A Delsarte–Yudin test of the axes through an eigenspace embedding of the bilinear-forms graph of 2×4 matrices over GF(2) as a ground state of 1/r⁶ on ℝP⁴⁴

N = 256 undirected axes in ℝ⁴⁵ act as classical particles. Two at an angle θ have the distance r = sin θ. The energy E sums 1/r⁶ over all 32640 pairs, and E₀ is its minimum. The candidate is the axes through the vertices of the bilinear-forms graph of 2×4 matrices over GF(2), which is distance-regular with intersection array {45, 28; 1, 6}, projected on the eigenspace 13 of its adjacency matrix and normalized.

Bounds are rounded outwards (lower ones down, upper ones up). Unlike other decimals, differences from a bound (also as percentages) use its printed value.

A vertex has 45, 210 others at graph distances 1, 2. The eigenvalue equation for the inner products t_i at distance i reads 45t₁ = 13, 1 + 16t₁ + 28t₂ = 13t₁, so they are 13/45, −1/15. Their squares sum to 256/45 over all vertices, which confirms the dimension 256/(256/45) = 45. For axes these inner products are squared.

With t = cos²θ, a pair has f(t) = 1/(1 − t)³. The zonal polynomials of ℝP⁴⁴ are P₁ = (45t − 1)/44, P₂ = (2303t² − 282t + 3)/2024, P₃ = (44149t³ − 12495t² + 735t − 5)/32384, … Decimals are calculated from unrounded values, and then rounded.
t | partners n | f | P₁ | P₂ | P₃
1/225 | 210 | 1.013453 | −1/55 | 1031/1164375 | −6.1026×10⁻⁵
169/2025 | 45 | 1.298797 | 31/495 | −0.0022205 | −0.00015515
So E/N = ½ Σ n f = 135.6355. The candidate's structure factors S_k = 1 + Σ n P_k are S₁ = 0, S₂ = 1.0860, S₃ = 0.98020, so it's a 1-design. Any configuration's S_k are sums of squares, and for h = Σ c_k P_k,
2E/N = 256c₀ − h(1) + Σ n (f − h) + Σ_(k≥1) c_k S_k.
A bound needs h ≤ f and c₁, c₂, … ≥ 0.

Interpolating f at its own 1/225, 1/225, 169/2025, 169/2025 gives Newton coefficients 1.013453, 3.053931, 7.055264, 13.18971, and h = 1.076881 + 3.865682 P₁ + 8.410794 P₂ + 9.674862 P₃. It proves E₀/N ≥ 126.326, and misses the candidate by (c₂S₂ + c₃S₃)/2 ≈ 9.31.

With S₁ = 0 the 255 partners have the mean t = 211/11475, so Jensen's inequality suggests a tangent nearby. At t = 1/50, f = 125000/117649 and f′ = 3.252497, so the tangent is h = 1.06971 + 3.18022 P₁. The slack f − h = (2500/5764801)(t − 1/50)²(14801 − 19900t + 7500t²)/(1 − t)³ is nonnegative on [0, 1). Hence E₀/N ≥ (256c₀ − h(1))/2 ≈ (256 × 1.06971 − 500000/117649)/2, and
134.797 ≤ E₀/N ≤ 135.636.

These bounds differ by 0.839, which is 50% of the 1.68 saved over random positions. Of the slack, 19.6% comes from t = 1/225 and 80.4% from t = 169/2025.